A gap from dropping squares of the density: 8 electrons in 6 orbitals of diazomethane

Diazomethane (CH₂N₂, SMILES C=[N+]=[N-], with its heavy atoms numbered from the left). Bond lengths in Å: C–N2 1.25; N2–N3 1.13; C–H4 1.07. We keep 8 electrons in 6 localized RHF/6-31G* orbitals, and freeze the other 14. Filled in the mean field: 1 = sp(N3), 2 = σ(C–H4), 3 = π(N2–N3), 4 = π(C–N2). Empty: 5 = π*(C–N2–N3), 6 = σ*(C–H4).
H = Σ h_pq E_pq + ½ Σ (pq|rs) (E_pq E_rs − δ_qr E_ps), where E_pq = a†_p↑ a_q↑ + a†_p↓ a_q↓. It is defined by these rounded integrals, in millihartree, with h_pq = h_qp and (pq|rs) = (qp|rs) = (rs|pq). Any others are small, and are set to zero.
h11 = −3340, h22 = −2990, h33 = −3192, h44 = −2867, h55 = −2723, h66 = −2045, h12 = −10, h16 = −2, h26 = −251, h34 = −186, h35 = −107, h45 = 149
(11|11) = 764, (11|22) = 172, (11|33) = 552, (11|44) = 240, (11|55) = 388, (11|66) = 169, (22|22) = 699, (22|33) = 223, (22|44) = 408, (22|55) = 346, (22|66) = 646, (33|33) = 576, (33|44) = 326, (33|55) = 451, (33|66) = 220, (44|44) = 501, (44|55) = 456, (44|66) = 402, (55|55) = 504, (55|66) = 342, (66|66) = 650
(12|12) = 1, (13|13) = 68, (14|14) = 2, (15|15) = 36, (23|23) = 3, (24|24) = 24, (25|25) = 18, (26|26) = 155, (34|34) = 31, (35|35) = 117, (36|36) = 2, (45|45) = 122, (46|46) = 15, (56|56) = 12
(11|12) = 1, (11|16) = −1, (11|26) = 16, (11|34) = 3, (11|35) = 163, (11|45) = −78, (22|16) = 2, (22|26) = 9, (22|34) = −28, (22|35) = −71, (22|45) = 93, (33|12) = 2, (33|26) = 29, (33|34) = 34, (33|35) = 93, (33|45) = −96, (44|12) = 1, (44|26) = 85, (44|34) = 18, (44|35) = −93, (44|45) = 5, (55|12) = 1, (55|26) = 69, (55|34) = 37, (55|35) = −34, (55|45) = −62, (66|12) = −1, (66|16) = 2, (66|26) = −11, (66|34) = −26, (66|35) = −71, (66|45) = 89
(12|26) = 1, (13|14) = −10, (13|15) = 48, (13|23) = 1, (13|24) = 1, (13|25) = 1, (13|56) = 1, (14|15) = −8, (15|24) = 1, (15|25) = 2, (15|46) = 1, (15|56) = 1, (16|26) = −1, (23|24) = −8, (23|25) = −7, (23|36) = 2, (23|46) = −5, (23|56) = −5, (24|25) = 20, (24|36) = −5, (24|46) = 16, (24|56) = 14, (25|36) = −5, (25|46) = 14, (25|56) = 13, (26|34) = −9, (26|35) = −20, (26|45) = 30, (34|35) = −21, (34|45) = −56, (35|45) = −3, (36|46) = −5, (36|56) = −5, (46|56) = 13

The aim is a proved window on the lowest singlet level of one symmetry, with a gap that comes from an operator below H whose levels can be written down. The exact low levels and their states were computed first, by diagonalization. No proof relies on them, but they were used to pose the problem, and help to choose the symmetry, where to start, which bounds to try or keep and when to stop. A ket such as |222ud0⟩ is the normalized, spin-adapted configuration with those occupations n1, n2, …, where u and d are single electrons that raise and lower the running spin by ½ (Condon–Shortley phases, creators in orbital order). Numbers are shown rounded, so 0.00 need not be exactly zero, and bounds are rounded outwards. Any number whose inputs aren't all shown comes from unrounded values, and a list of the lowest or largest may stop within a tie.

Setting up
Every term of H conserves the parity of n3 + n4 + n5. E₁ ≤ E₂ ≤ … are the levels of H on the 57 singlet configurations of 8 electrons with n3 + n4 + n5 even.
Measure energies from ⟨222200|H|222200⟩ = −14812. The mean field of |222200⟩, F_pq = h_pq + Σ_r n_r [(pq|rr) − ½(pr|rq)], has F11 = −719, F22 = −713, F33 = −516, F44 = −475, F55 = 266, F66 = 657 and F34 = −166, with the rest at most 4 in size.
The lowest diagonal energies:
  |222200⟩ at 0
  ⟨222ud0|H|222ud0⟩ = F55 − F44 − (44|55) + 2(45|45) = 266 + 475 − 456 + 2·122 = 529 (π(C–N2) → π*)
  ⟨22u2d0|H|22u2d0⟩ = F55 − F33 − (33|55) + 2(35|35) = 266 + 516 − 451 + 2·117 = 565 (π(N2–N3) → π*)
  ⟨22ud20|H|22ud20⟩ = 2F55 − F33 − F44 + (55|55) + (33|44) − 2(33|55) − 2(44|55) + (34|34) + (35|35) + (45|45) = 2·266 + 516 + 475 + 504 + 326 − 2·451 − 2·456 + 31 + 117 + 122 = 809 (π(N2–N3) π(C–N2) → π*²)

A trial state for E₁
Let ψ be the normalized lowest state in a trial space of selected configurations, with the mean μ (an upper bound), the residual r = (H − μ)ψ and the variance σ² = |r|². Select |222200⟩. Then μ = 0.0 and σ² = 58500. Adding a configuration f, with residual r and Δ = H_ff − μ, should lower μ by the second-order gain √(Δ²/4 + r²) − Δ/2 ≈ r²/Δ. Each addition cancels its share of σ², but brings new residuals.
Candidates to add:
  |222020⟩ (π(C–N2)² → π*²): r = 122, Δ = 907, gain 16, share 25%
  |220220⟩ (π(N2–N3)² → π*²): r = 117, Δ = 1074, gain 13, share 23%
  |2u2dud⟩: r = −44, Δ = 1202, gain 1.6, share 3%
  |202202⟩ (σ² → σ*²): r = 155, Δ = 1815, gain 13, share 41%
Add |222020⟩, |220220⟩ and |202202⟩, the best three of these for μ. Then μ = −40.1 and σ² = 7570. If the first level is E and the second is at least β > μ, then ⟨(H − E)(H − β)⟩ ≥ 0 gives Temple's bound E ≥ μ − σ²/(β − μ), whose last term is the loss.

Dropping every square
For any occupations ν, put ρ_pp = n_p − ν_p and, for p < q, ρ_pq = E_pq + E_qp. With a and b running over these pairs, H = c + Σ u_a ρ_a + W, where W = ½ Σ (a|b) ρ_a ρ_b and u_pq = h_pq + Σ_r [ν_r (pq|rr) − ½(pr|rq)]. Any part of W with a positive definite matrix is a sum of squares and can be dropped, as in Onsager's argument.
Take ν from |222200⟩, so that u_pq = F_pq + ½ Σ_r (ν_r − 1)(pr|rq):
  u11 = −719 + ½(764 + 1 + 68 + 2 − 36) = −319.5
  u22 = −713 + ½(1 + 699 + 3 + 24 − 18 − 155) = −436
  u33 = −516 + ½(68 + 3 + 576 + 31 − 117 − 2) = −236.5
  u44 = −475 + ½(2 + 24 + 31 + 501 − 122 − 15) = −264.5
  u55 = 266 + ½(36 + 18 + 117 + 122 − 504 − 12) = 154.5
  u66 = 657 + ½(155 + 2 + 15 − 12 − 650) = 412
  u34 = −166 + ½(−10 − 8 + 34 + 18 + 3 + 5) = −145
  u35 = −1 + ½(48 − 7 + 93 − 56 + 34 + 5) = 57.5
  u45 = 1 + ½(−8 + 20 − 21 + 5 + 62 − 13) = 23.5
  u12 = −3.5, u16 = −1.5, u26 = 12.5
There W has the mean ½ Σ (pq|pq)⟨ρ_pq²⟩ = 36 + 18 + 155 + 117 + 2 + 122 + 15 = 465, so c = −465. The rounded matrix (a|b) is positive definite, by an exact check, once 0.5 is added to each (pq|pq) with p < q. As ρ_pq² ≤ 4, this shows that W ≥ −½·0.5·4·15 = −15. That leaves the one-electron operator 2033 + Σ u_pq E_pq. Rotating the orbitals within each symmetry to diagonalize u turns its diagonal into −319.4, −436.3, −107.5, −401.8, 162.8 and 412.2. The lowest fillings in this sector:
  222200, one singlet: 2033 − 2·319.4 − 2·436.3 − 2·107.5 − 2·401.8 = −497.0
  221210, one singlet: −497.0 + 107.5 + 162.8 = −226.7
  220220, one singlet: −497.0 + 2·107.45 + 2·162.8 = 43.5
So E₁ ≥ −497 and E₂ ≥ −227. With β = −227, which isn't above μ, there's no bound yet.

Keeping the Coulomb terms
For a diagonal bound, keep back C = ½κ Σ (pp|qq) ρ_pp ρ_qq − ½η Σ ρ_pp² from W, and borrow ½ε ρ_pq² for each p < q, with ε large enough that the rest is positive definite given Σ ρ_pp = 0. Since ρ_pq is at most m = 2 − |n_p + n_q − 2| in size, H is at least the diagonal B = c + Σ u_pp ρ_pp + C − Σ |u_pq| m − ½ε Σ m². Scan 21 pairs of κ and η. With β for level 2 of B, these rows have the best pair and some others:
  κ = 0 and η = 0: ε = 0.5, β = −391.5
  κ = 0.5 and η = 0: ε = 100.5, β = −1547
  κ = 0.8 and η = 0: ε = 449, β = −7027
  κ = 1 and η = 5: ε = 16071, β = −256962
  κ = 1 and η = 10: ε = 7974, β = −127430
  κ = 1 and η = 20: ε = 3925.5, β = −62694
  κ = 1 and η = 40: ε = 1901.5, β = −30390
With κ = 0 and η = 0, an exact check allows ε = 0.5, and B is lowest in this sector for these occupations:
  222200, one singlet: −465 + 0 + 0 − 190 − 8 = −663
  221210, one singlet: −465 + 391 + 0 − 311.5 − 6 = −391.5
  222110, one singlet: −465 + 419 + 0 − 277.5 − 6 = −329.5
So E₁ ≥ −663 and E₂ ≥ −392. With β = −392, which isn't above μ, there's no bound yet.

Giving the squares back to the lowest configurations
On |222200⟩, |22u2d0⟩, |222ud0⟩, |220220⟩, |22ud20⟩, |222020⟩ and |u2220d⟩, B is −663, −391.5, −329.5, −124, −60, 0 and 79.5, whereas H_ff is 0, 565, 529, 1074, 809, 907 and 1207. On the rest, B ≥ 184. Of six such sets of lowest configurations that were tried, this one best combines a wide gap with a small matrix.
Let i and j run over a model space, and on the span of the other configurations let H be at least a diagonal matrix with entries b_f > e. Completing the square in their amplitudes folds them into the effective Hamiltonian M_ij = H_ij − Σ_f H_if H_fj/(b_f − e) (Löwdin's partitioning). As H − e has no more negative eigenvalues than M − e, and M falls as e rises, level k is at least the lesser of e and M's k-th eigenvalue.
Fold into |222200⟩, |22u2d0⟩, |222ud0⟩, |220220⟩, |22ud20⟩, |222020⟩ and |u2220d⟩, with b_f = B_f and e = 165. This e is a round value near the best one, which was found numerically. The largest terms:
  |2u220d⟩: couplings 0, −35, 46, 0, 0, 0, 3; H_ff = 1034, b_f − e = 20
  |u22udd⟩: couplings −1.7, 0, −1.2, 0, 0, 0, 180; H_ff = 1529.5, b_f − e = 244
  |u22dud⟩: couplings −1, 0, −0.71, 0, −1.4, 0, −134; H_ff = 1384.5, b_f − e = 244
  |u2u2dd⟩: couplings 0, −1.2, 0, 0, 0, 0, −223; H_ff = 1976.5, b_f − e = 182
  |u2d2ud⟩: couplings 0, −0.71, 0, 2, 0, 0, 204; H_ff = 1981.5, b_f − e = 182
  |u2022d⟩: couplings 0, 0, 0, −1.4, 0, 0, 117; H_ff = 2811, b_f − e = 453.5
  |022220⟩: couplings 36, −68, 11, 68, 14, 2, 1.4; H_ff = 1758, b_f − e = 278
Then:
  M11 = 0 − 155²/864 − 44²/349.5 − 36²/278 − … = −46
  M22 = 565 − 35²/20 − 155²/1135.5 − 68²/278 − … = 451
  M33 = 529 − 46²/20 − 155²/1197.5 − 46²/683 − … = 394
  M44 = 1074 − 155²/1403 − 98²/559 − 68²/278 − … = 1017
  M23 = 123 + 35·46/20 + 68·11/278 − 36·9.9/287.5 + … = 207
M's lower triangle:
  |222200⟩: −46.3
  |22u2d0⟩: 12, 451
  |222ud0⟩: 4, 207, 394
  |220220⟩: 104, −153, 29, 1017
  |22ud20⟩: −5, −48, −112, −179, 782
  |222020⟩: 116, 78, −87, 30, −155, 879
  |u2220d⟩: 1, 4, −6, −2, −1, 0.3, 440
Its lowest eigenvalues are −72, 170, 440, 504 and 747. So E₂ ≥ 165. With β = 165, E₁ ≥ −40.1 − 7570/205 = −77.1.
Keeping squares within bonds was also tried, and gives β = −279 (computed), so it isn't used.

Improving the trial state for E₁
Candidates to add:
  |22ud20⟩: r = 0.12·151 + 0.10·174 + 0.984·4.2 = 40, Δ = 849, gain 1.9, share 21%
  |2u2udd⟩: r = 0.984·27.7 − 0.123·52 − 0.082·52 = 16.6, Δ = 1480, gain 0.19, share 4%
  |2u2dud⟩ (σ π(C–N2) → π* σ*): r = −0.984·44 + 0.12·2 + 0.082·2 = −43, Δ = 1242, gain 1.5, share 24%
  |2uu2dd⟩: r = −0.984·26 + 0.10·35 + 0.082·35 = −19, Δ = 1517, gain 0.24, share 5%
  |2ud2ud⟩: r = 0.984·25 − 0.10·10 − 0.082·10 = 22.8, Δ = 1255, gain 0.41, share 7%
  |202022⟩ (σ² π(C–N2)² → π*² σ*²): r = −0.1235·155 − 0.0822·122 = −29.2, Δ = 2764, gain 0.31, share 11%
  |200222⟩ (σ² π(N2–N3)² → π*² σ*²): r = −0.10·155 − 0.082·117 = −25, Δ = 2935, gain 0.21, share 8%
  |022220⟩ (sp(N3)² → π*²): r = 0.984·36 − 0.10·68 − 0.12·2 = 28.4, Δ = 1798, gain 0.45, share 11%
Add all but |2u2udd⟩ and |2uu2dd⟩, the best six of these for the window. Then μ = −45.2 and σ² = 1400. So E₁ ≥ −45.16 − 1400/210 = −51.9. Choosing by gain gives μ = −45.04, σ² = 1970, E₁ ≥ −54.5. From here, aim for a window of at most 2 on E₁.
The largest |r| are 17 on |222ud0⟩, 13 on |202220⟩ and 13 on |2uu2dd⟩. Totals above each cut:
  above 10: seven configurations, gain 1.1, share 85%
  above 5: 10 configurations, gain 1.2, share 95%
Add all above 10, which takes the trial space from 10 to 17 configurations. Then μ = −46.22 and σ² = 293. So E₁ ≥ −46.218 − 293/211 = −47.61.

Result
So E₁ lies in [−47.61, −46.21], a window of 1.4. Diagonalization gives E₁ = −46.384 and E₂ = 338 (computed).
Temple's loss with each β, for the states with σ² = 7570 and 293:
  no squares kept, β = −227: no bound
  Coulomb terms, β = −392: no bound
  folding, β = 165: 37 and 1.4
  the exact E₂, β = 338: 20 and 0.76

A second case: 8 electrons in 6 orbitals of diazomethane with the three bonds at C each 16° out of plane

Diazomethane (CH₂N₂, SMILES C=[N+]=[N-], with its heavy atoms numbered from the left), with the three bonds at C each 16° out of plane. Bond lengths in Å: C–N2 1.25; C–H4, C–H5 1.07. We keep 8 electrons in 6 delocalized RHF/cc-pVDZ orbitals, named by their main parts, and freeze the other 14. Filled in the mean field: 1 = σ(C–H4) + σ(C–H5), 2 = sp(N3), 3 = σ(C–H4) − σ(C–H5), 4 = π(C–N2). Empty: 5 = σ*(C–H4) + σ*(C–H5), 6 = σ*(C–H4) − σ*(C–H5).
Now H has these integrals:
h11 = −3466, h22 = −2678, h33 = −3210, h44 = −3005, h55 = −2423, h66 = −2451, h12 = 79, h14 = 13, h15 = −383, h24 = −9, h25 = 41, h36 = −343, h45 = 21
(11|11) = 587, (11|22) = 182, (11|33) = 528, (11|44) = 419, (11|55) = 545, (11|66) = 518, (22|22) = 754, (22|33) = 189, (22|44) = 237, (22|55) = 170, (22|66) = 183, (33|33) = 525, (33|44) = 412, (33|55) = 500, (33|66) = 521, (44|44) = 491, (44|55) = 394, (44|66) = 433, (55|55) = 542, (55|66) = 507, (66|66) = 555
(12|12) = 14, (13|13) = 144, (14|14) = 37, (15|15) = 107, (16|16) = 50, (23|23) = 4, (24|24) = 6, (25|25) = 2, (26|26) = 1, (34|34) = 16, (35|35) = 68, (36|36) = 112, (45|45) = 20, (46|46) = 19, (56|56) = 110
(11|12) = −48, (11|14) = −2, (11|15) = 87, (11|24) = 3, (11|25) = −9, (11|36) = 32, (11|45) = 2, (22|12) = 67, (22|14) = −10, (22|15) = 10, (22|24) = −5, (22|25) = −2, (22|36) = 21, (22|45) = −7, (33|12) = −39, (33|15) = 41, (33|24) = 3, (33|25) = −4, (33|36) = 39, (44|12) = −20, (44|14) = 12, (44|15) = 80, (44|24) = 2, (44|25) = −9, (44|36) = 92, (44|45) = −2, (55|12) = −44, (55|14) = −4, (55|15) = 64, (55|24) = 3, (55|25) = −7, (55|36) = 11, (55|45) = 1, (66|12) = −38, (66|14) = 7, (66|15) = 49, (66|24) = 2, (66|25) = −4, (66|36) = 61, (66|45) = 3
(12|14) = −1, (12|15) = −9, (12|24) = −1, (12|25) = 1, (12|45) = −1, (13|16) = −26, (13|23) = −16, (13|26) = 5, (13|34) = 5, (13|35) = −57, (13|46) = 24, (13|56) = 112, (14|15) = 6, (14|24) = −3, (14|25) = −1, (14|36) = 15, (14|45) = 21, (15|24) = −1, (15|25) = −13, (15|36) = 78, (15|45) = −4, (16|23) = 4, (16|26) = −5, (16|34) = 9, (16|35) = 51, (16|46) = 3, (16|56) = −38, (23|35) = 7, (23|46) = −3, (23|56) = −13, (24|25) = −1, (24|36) = −1, (24|45) = −2, (25|36) = −9, (26|34) = −1, (26|35) = −6, (26|56) = 6, (34|35) = 3, (34|46) = 13, (34|56) = 1, (35|46) = −7, (35|56) = −64, (36|45) = −4, (46|56) = 18

The aim is a proved window on the lowest singlet level of one symmetry, with a gap that comes from an operator below H whose levels can be written down. Again the exact levels and states were used to pose the problem, and help to choose the symmetry, where to start, which bounds to try or keep and when to stop.

Setting up
Every term of H conserves the parity of n3 + n6. E₁ ≤ E₂ ≤ … are the levels of H on the 57 singlet configurations of 8 electrons with n3 + n6 even.
Measure energies from ⟨222200|H|222200⟩ = −14935. The mean field of |222200⟩ has F11 = −816, F22 = −732, F33 = −591, F44 = −437, F55 = 598 and F66 = 677, with the rest at most 1 in size.
The lowest diagonal energies:
  |222200⟩ at 0
  ⟨222ud0|H|222ud0⟩ = F55 − F44 − (44|55) + 2(45|45) = 598 + 437 − 394 + 2·20 = 681
  ⟨22u20d|H|22u20d⟩ = F66 − F33 − (33|66) + 2(36|36) = 677 + 591 − 521 + 2·112 = 971
  ⟨u222d0|H|u222d0⟩ = F55 − F11 − (11|55) + 2(15|15) = 598 + 816 − 545 + 2·107 = 1083

A trial state for E₁
Select |222200⟩. Then μ = 0.0 and σ² = 51600.
Candidates to add:
  |220220⟩: r = 68, Δ = 1581, gain 2.9, share 9%
  |220202⟩: r = 112, Δ = 1756, gain 7.1, share 24%
  |u2u2dd⟩: r = −47, Δ = 1884.5, gain 1.2, share 4%
  |u2d2ud⟩: r = −129, Δ = 2055.5, gain 8.1, share 32%
  |022220⟩: r = 107, Δ = 1991, gain 5.7, share 22%
  |022202⟩: r = 50, Δ = 2156, gain 1.2, share 5%
Add all but |u2u2dd⟩ and |022202⟩, the best four of these for μ. Then μ = −25.68 and σ² = 5250.

Dropping every square
Take ν from |222200⟩, so that u_pq = F_pq + ½ Σ_r (ν_r − 1)(pr|rq):
  u11 = −816 + ½(587 + 14 + 144 + 37 − 107 − 50) = −503.5
  u22 = −732 + ½(14 + 754 + 4 + 6 − 2 − 1) = −344.5
  u33 = −591 + ½(144 + 4 + 525 + 16 − 68 − 112) = −336.5
  u44 = −437 + ½(37 + 6 + 16 + 491 − 20 − 19) = −181.5
  u55 = 598 + ½(107 + 2 + 68 + 20 − 542 − 110) = 370.5
  u66 = 677 + ½(50 + 1 + 112 + 19 − 110 − 555) = 435.5
  u12 = 8, u14 = 6.5, u15 = 14, u24 = −1, u25 = −3.5, u36 = 13.5, u45 = −5.5
There W has the mean ½ Σ (pq|pq)⟨ρ_pq²⟩ = 107 + 50 + 2 + 1 + 68 + 112 + 20 + 19 = 379, so c = −379. The rounded matrix (a|b) is positive definite, by an exact check, once 0.5 is added to each (pq|pq) with p < q. As ρ_pq² ≤ 4, this shows that W ≥ −½·0.5·4·15 = −15. That leaves the one-electron operator 2338 + Σ u_pq E_pq. Rotating the orbitals within each symmetry to diagonalize u turns its diagonal into −504.3, −344.1, −336.7, −181.4, 370.8 and 435.7. The lowest fillings in this sector:
  222200, one singlet: 2338 − 2·504.3 − 2·344.1 − 2·336.74 − 2·181.4 = −395.1
  222110, one singlet: −395.1 + 181.4 + 370.8 = 157.1
  212210, one singlet: −395.1 + 344.1 + 370.8 = 319.8
So E₁ ≥ −396 and E₂ ≥ 157. With β = 157, E₁ ≥ −25.68 − 5250/182.7 = −54.5.

Keeping squares within bonds
To keep more, split the orbitals into pieces, and keep back from W some squares within single pieces. Borrow ½ε ρ_pq² for each pair across pieces, with ε the least whole number that makes the rest positive definite given Σ ρ_pp = 0. For such a pair u ρ_pq − ½ε ρ_pq² ≥ −(|u| + ε) m, where m can be n_p + n_q, 2 or 4 − n_p − n_q, and we take these for ν_p + ν_q below, at and above 2. What remains is a sum of independent pieces, whose levels add.
The pieces are (1,5), (3,6), orbital 2 and orbital 4. With nothing kept, ε = 1 and level 2 is β = 131, with three electrons in (1,5) and one electron in orbital 4. Each round scans a grid of multiples for each square, and a grid of changes to all of them at once. Each row is the best of one scan.
Changing these multiples of squares, with any others as they were (a negative one is borrowed):
  −10(ρ11 + ρ55)²: ε = 1, β = 121
  −50(ρ33 + ρ66)²: ε = 1, β = 131
  −100ρ22²: ε = 1, β = 131
  50ρ44²: ε = 1, β = 181
  5(ρ15 − 0.1(ρ55 − ρ11))², 5(ρ36 + 0.1(ρ66 − ρ33))², −25(ρ11 + ρ55)², −25(ρ33 + ρ66)², −25ρ22² and −25ρ44²: ε = 1, β = 96
Keep 50ρ44². Level 2 then has three electrons in (1,5) and one electron in orbital 4. Another round finds nothing worth keeping.
Keeping 50ρ44², an exact check allows ε = 1. The pairs across pieces take c to −409 and the u_pp to −486, −332.5, −333.5, −171, 369.5 and 434.5. Each piece's levels, for 0, 1, 2, … electrons:
  (1,5): 972; 486, 1342; singlets −0.5, 855.5, 1711 and triplet 855.5; 369, 1225; 739
  (3,6): 667; 333, 1102; singlets −0.5, 768, 1536 and triplet 768; 434, 1203; 869
  orbital 2: 665; 332.5; 0
  orbital 4: 542; 221; 0
The lowest sums that can be a singlet:
  nothing excited: −409 − 0.46 − 0.47 + 0 + 0 = −409.9
  three electrons in (1,5) and one electron in orbital 4: −409 + 369.3 − 0.5 + 0 + 221 = 180.8
  three electrons in (3,6) and one electron in orbital 4: −409 − 0.5 + 434.3 + 0 + 221 = 245.8
So E₁ ≥ −410 and E₂ ≥ 180. With β = 180, E₁ ≥ −25.68 − 5250/206 = −51.2.

Keeping the Coulomb terms
Scan 21 pairs of κ and η. With β for level 2 of B, these rows have the best pair and some others:
  κ = 0 and η = 0: ε = 0.5, β = 104
  κ = 0.5 and η = 0: ε = 32.5, β = −219
  κ = 0.8 and η = 0: ε = 237, β = −2808
  κ = 1 and η = 5: ε = 2504, β = −39064.5
  κ = 1 and η = 10: ε = 1223.5, β = −18586.5
  κ = 1 and η = 20: ε = 586.5, β = −8414.5
  κ = 1 and η = 40: ε = 273.5, β = −3446.5
With κ = 0 and η = 0, an exact check allows ε = 0.5, and B is lowest in this sector for these occupations:
  222200, one singlet: −379 + 0 + 0 − 73 − 8 = −460
  222110, one singlet: −379 + 552 + 0 − 63 − 6 = 104
  212210, one singlet: −379 + 715 + 0 − 62.5 − 6 = 267.5
So E₁ ≥ −460 and E₂ ≥ 104. With β = 104, E₁ ≥ −25.68 − 5250/130 = −67.

Giving the squares back to the lowest configurations
On |222200⟩, |222ud0⟩, |2u22d0⟩, |22u20d⟩ and |u222d0⟩, B is −460, 104, 267.5, 314 and 410.5, whereas H_ff is 0, 681, 1164, 971 and 1083. On the rest, B ≥ 663. Of six such sets of lowest configurations that were tried, this one best combines a wide gap with a small matrix.
Fold into |222200⟩, |222ud0⟩, |2u22d0⟩, |22u20d⟩ and |u222d0⟩, with b_f = B_f and e = 600. This e is a round value near the best one, which was found numerically. The largest terms:
  |222020⟩: couplings 20, 5.7, 2.8, 0, −30; H_ff = 1567, b_f − e = 64
  |22udud⟩: couplings 11, 112, −2.8, −13, 28; H_ff = 1609.5, b_f − e = 274
  |220220⟩: couplings 68, −4.2, −9.9, −91, 81; H_ff = 1581, b_f − e = 427
  |220202⟩: couplings 112, 0, 0, 30, 0; H_ff = 1756, b_f − e = 484
  |u2d2ud⟩: couplings −129, 17, 2.8, −20, 42; H_ff = 2055.5, b_f − e = 580.5
  |022220⟩: couplings 107, −8.5, 13, 0, −31; H_ff = 1991, b_f − e = 677
Then:
  M11 = 0 − 129²/580.5 − 112²/484 − 107²/677 − … = −99
  M22 = 681 − 112²/274 − 112²/1048 − 91²/1142.5 − … = 602
  M33 = 1164 − 112²/1211.5 − 65²/437.5 − 53²/437.5 − … = 1118
  M44 = 971 − 91²/427 − 105²/1354.5 − 107²/1451 − … = 925
  M15 = 1 − 68·81/427 + 129·42/580.5 + 20·30/64 + … = 13
M's lower triangle:
  |222200⟩: −99
  |222ud0⟩: −1, 601.6
  |2u22d0⟩: −2, −3, 1118
  |22u20d⟩: 3, −4, −6, 925
  |u222d0⟩: 13, −12, 21, 52, 1024
Its eigenvalues are −99, 601, 902, 1043 and 1123. So E₂ ≥ 600. With β = 600, E₁ ≥ −25.68 − 5250/626 = −34.1.

Improving the trial state for E₁
Candidates to add:
  |222020⟩: r = 0.9928·20 − 0.055·37 − 0.0405·16 = 17.17, Δ = 1593, gain 0.185, share 6%
  |222002⟩: r = 0.993·19 − 0.066·16 = 18, Δ = 1606, gain 0.20, share 6%
  |2ud2ud⟩: r = 0.993·15 + 0.073·19 + 0.066·17 + 0.040·20 = 18, Δ = 2151, gain 0.15, share 6%
  |u2u2dd⟩: r = −0.993·47 + 0.066·135 + 0.055·135 + 0.073·87 + … = −27.2, Δ = 1910, gain 0.39, share 14%
  |ud2220⟩: r = 0.993·18.4 + 0.055·40 − 0.040·23 + 0.073·12 = 20.4, Δ = 2187, gain 0.19, share 8%
  |022202⟩: r = 0.993·50 + 0.073·173 − 0.066·144 − 0.055·110 = 47, Δ = 2182, gain 1.0, share 42%
  |020222⟩: r = −0.0734·129 − 0.066·107 − 0.055·112 − 0.040·50 = −24.7, Δ = 3569, gain 0.17, share 12%
Add all but |222020⟩ and |222002⟩, the best five of these for the window. Then μ = −27.71 and σ² = 947. So E₁ ≥ −27.715 − 947/628 = −29.23. Choosing by gain gives μ = −27.69, σ² = 1418, E₁ ≥ −29.95. From here, aim for a window of at most 0.5 on E₁.
The largest |r| are 17 on |222020⟩, 17 on |222002⟩ and 10 on |22udud⟩. Totals above each cut:
  above 10: three configurations, gain 0.43, share 73%
  above 5: six configurations, gain 0.49, share 86%
  above 3: 14 configurations, gain 0.56, share 98%
This step's goal is to bring the window on E₁ below 0.46. Of the cuts on |r| that were tried (10 and 5), take the highest that meets the goal. Add all above 10, which takes the trial space from 10 to 13 configurations. Then μ = −28.12 and σ² = 277. So E₁ ≥ −28.119 − 277/628 = −28.57.

Result
So E₁ lies in [−28.57, −28.11], a window of 0.46. Diagonalization gives E₁ = −28.266 and E₂ = 648 (computed).
Temple's loss with each β, for the states with σ² = 5250 and 277:
  no squares kept, β = 157: 29 and 1.5
  squares within bonds, β = 180: 26 and 1.3
  Coulomb terms, β = 104: 40 and 2.1
  folding, β = 600: 8.4 and 0.44
  the exact E₂, β = 648: 7.8 and 0.41